Charge transfer with five strictly correlated electrons on 9 sites of a square lattice

A finite lattice model has five electrons, at most one per site. The sites are A (1,0), B (2,0), C (0,1), D (1,1), E (2,1), F (3,1), G (1,2), H (2,2), J (2,3):

    A B
  C D E F
    G H
      J

The softened Coulomb pair energy 120/(r + 2) is rounded to w = 40, 35, 30, 28, 25, 24, 23 at squared distances r² = 1, 2, 4, 5, 8, 9, 10. For 0 ≤ x ≤ 0.7 the mean occupations are ρ = A 0.3 + x, B 0.3, C 0.7 − x, D 0.7, E 0.6, F 0.2 + x, G 1 − x, H 0.7, J 0.5. A plan is a mixture of configurations (lists of occupied sites) with these means, and V(x) is the least mean repulsion of any plan.

The pair energies are
   B  C  D  E  F  G  H  J
A 40 35 40 35 28 30 28 23
B    28 35 40 35 28 30 24
C       40 30 24 35 28 25
D          40 30 40 35 28
E             40 35 40 30
F                28 35 28
G                   40 35
H                      40

Lower bounds. For a potential u on the sites, let c be the least of repulsion minus summed u over the 126 configurations. Averaging over a plan gives V(x) ≥ c + Σ u_i ρ_i(x), a line of slope u_A + u_F − u_C − u_G. Each u below is optimal at the stated x, and a configuration that attains c is in brackets.
1. At x = 0, u = (6, 4, 8, 32, 27, 0, 30, 28, 4) has c = 336 − 99 = 237 (ACEGH) and Σuρ = 98.8 − 32x, so V ≥ 335.8 − 32x.
2. At x = 0.7, u = (17, 19, 3, 31, 36, 12, 19, 29, 0) has c = 346 − 120 = 226 (ABEGH) and Σuρ = 97.9 + 7x, so V ≥ 323.9 + 7x.
3. Lines 1 and 2 cross at x ≈ 0.31, where u = (11, 12, 4, 29, 31, 7, 19, 24, 0) has c = 314 − 70 = 244 (ACEHJ) and Σuρ = 85.8 − 5x, so V ≥ 329.8 − 5x.
4. Lines 1 and 3 cross at x ≈ 0.22, where u = (5, 4, 2, 27, 29, 3, 21, 24, 0) has c = 314 − 60 = 254 (ACEHJ) and Σuρ = 78.8 − 15x, so V ≥ 332.8 − 15x.
5. Lines 2 and 3 cross at x ≈ 0.49, where u = (16, 17, 4, 29, 33, 9, 19, 26, 0) has c = 323 − 88 = 235 (ABDHJ) and Σuρ = 91.8 + 2x, so V ≥ 326.8 + 2x.
6. Lines 1 and 4 cross at x ≈ 0.18, where u = (5, 3, 6, 30, 26, 0, 28, 27, 3) has c = 336 − 92 = 244 (ACEGH) and Σuρ = 91.6 − 29x, so V ≥ 335.6 − 29x.
7. Lines 3 and 5 cross at x ≈ 0.43, where u = (14, 15, 4, 29, 31, 7, 19, 24, 0) has c = 323 − 82 = 241 (ABDHJ) and Σuρ = 87.6 − 2x, so V ≥ 328.6 − 2x.
8. Lines 2 and 5 cross at x = 0.58, where u = (15, 17, 3, 29, 34, 10, 19, 27, 0) has c = 346 − 112 = 234 (ABEGH) and Σuρ = 92.3 + 3x, so V ≥ 326.3 + 3x.

Upper bounds. At both ends, and wherever the highest line changes, a plan attains it:
x = 0: 0.2 ACEGH + 0.2 BDGHJ + 0.2 CDEGJ + 0.2 CDFGH + 0.1 ADEGJ + 0.1 BCEGH costs 0.2·336 + 0.2·335 + 0.2·338 + 0.2·335 + 0.1·336 + 0.1·334 = 335.8.
Lines 1 and 6, x = 0.2/3 = 1/15: 4/15 CDFGH + 7/30 ADEGJ + 2/15 ACEGH + 2/15 BDGHJ + 0.1 BCEGH + 1/15 BCEGJ + 1/15 CDEHJ costs (4/15)·335 + (7/30)·336 + (2/15)·336 + (2/15)·335 + 0.1·334 + (1/15)·310 + (1/15)·336 = 1001/3.
Lines 6 and 4, x = 2.8/14 = 0.2: 0.4 ADFGH + 0.2 BCEGJ + 0.2 CDEHJ + 0.1 ADEGJ + 0.1 BCEGH costs 0.4·334 + 0.2·310 + 0.2·336 + 0.1·336 + 0.1·334 = 329.8.
Lines 4 and 3, x = 3/10 = 0.3: 0.4 ADFGH + 0.2 ACEHJ + 0.2 BDEGJ + 0.1 BCEGH + 0.1 CDEFJ costs 0.4·334 + 0.2·314 + 0.2·335 + 0.1·334 + 0.1·315 = 328.3.
Lines 3 and 7, x = 1.2/3 = 0.4: 0.4 ADFGH + 0.1 ADEFJ + 0.1 ADEHJ + 0.1 AEFGJ + 0.1 BCDEJ + 0.1 BCEGH + 0.1 BCEHJ costs 0.4·334 + 0.1·322 + 0.1·339 + 0.1·312 + 0.1·320 + 0.1·334 + 0.1·315 = 327.8.
Lines 7 and 5, x = 1.8/4 = 0.45: 0.35 ADFGH + 0.25 ADEFJ + 0.15 BCEGH + 0.1 BCEHJ + 0.05 ABDHJ + 0.05 ADEHJ + 0.05 AEFGJ costs 0.35·334 + 0.25·322 + 0.15·334 + 0.1·315 + 0.05·323 + 0.05·339 + 0.05·312 = 327.7.
Lines 5 and 8, x = 0.5: 0.4 ADFGH + 0.3 ADEFJ + 0.2 BCEHJ + 0.1 ABEGH costs 0.4·334 + 0.3·322 + 0.2·315 + 0.1·346 = 327.8.
Lines 8 and 2, x = 2.4/4 = 0.6: 0.3 ADEFJ + 0.2 ABFGH + 0.2 ADEHJ + 0.1 ADFGH + 0.1 AEFGH + 0.1 BCDFH costs 0.3·322 + 0.2·322 + 0.2·339 + 0.1·334 + 0.1·339 + 0.1·320 = 328.1.
x = 0.7: 0.3 ABFGH + 0.3 ADEFJ + 0.2 ADEFH + 0.1 ADEHJ + 0.1 ADFHJ costs 0.3·322 + 0.3·322 + 0.2·351 + 0.1·339 + 0.1·315 = 328.8.
Mixing neighbouring plans attains it in between, so V is exact throughout. Its greatest sag below its end-to-end chord is 4.5, and relative to that the largest gap was 50% with 2 lines, 17% with 3, 9.8% with 4, 7.3% with 5, 1.9% with 6 and 1.8% with 7.

At a kink two potentials are optimal, so their difference stops a combination of counts n from fluctuating:
x | slope | in every optimal plan
1/15 | −32 → −29 | n(F) − n(CDG) = −2
0.2 | −29 → −15 | 6n(EF) + 4n(B) + 3n(A) − n(C) − 4n(G) = 5, and also n(EF) = 1
0.3 | −15 → −5 | 3n(B) + 2n(A) + n(F) − n(HJ) − 2n(G) = 0, and also n(BFHJ) = 2
0.4 | −5 → −2 | n(AB) = 1
0.45 | −2 → 2 | n(CDGJ) = 2
0.5 | 2 → 3 | n(EFH) − n(AC) = 1
0.6 | 3 → 7 | n(CGJ) = 1
For any bias b between −29 and −15, V(x) − bx is least at x = 0.2.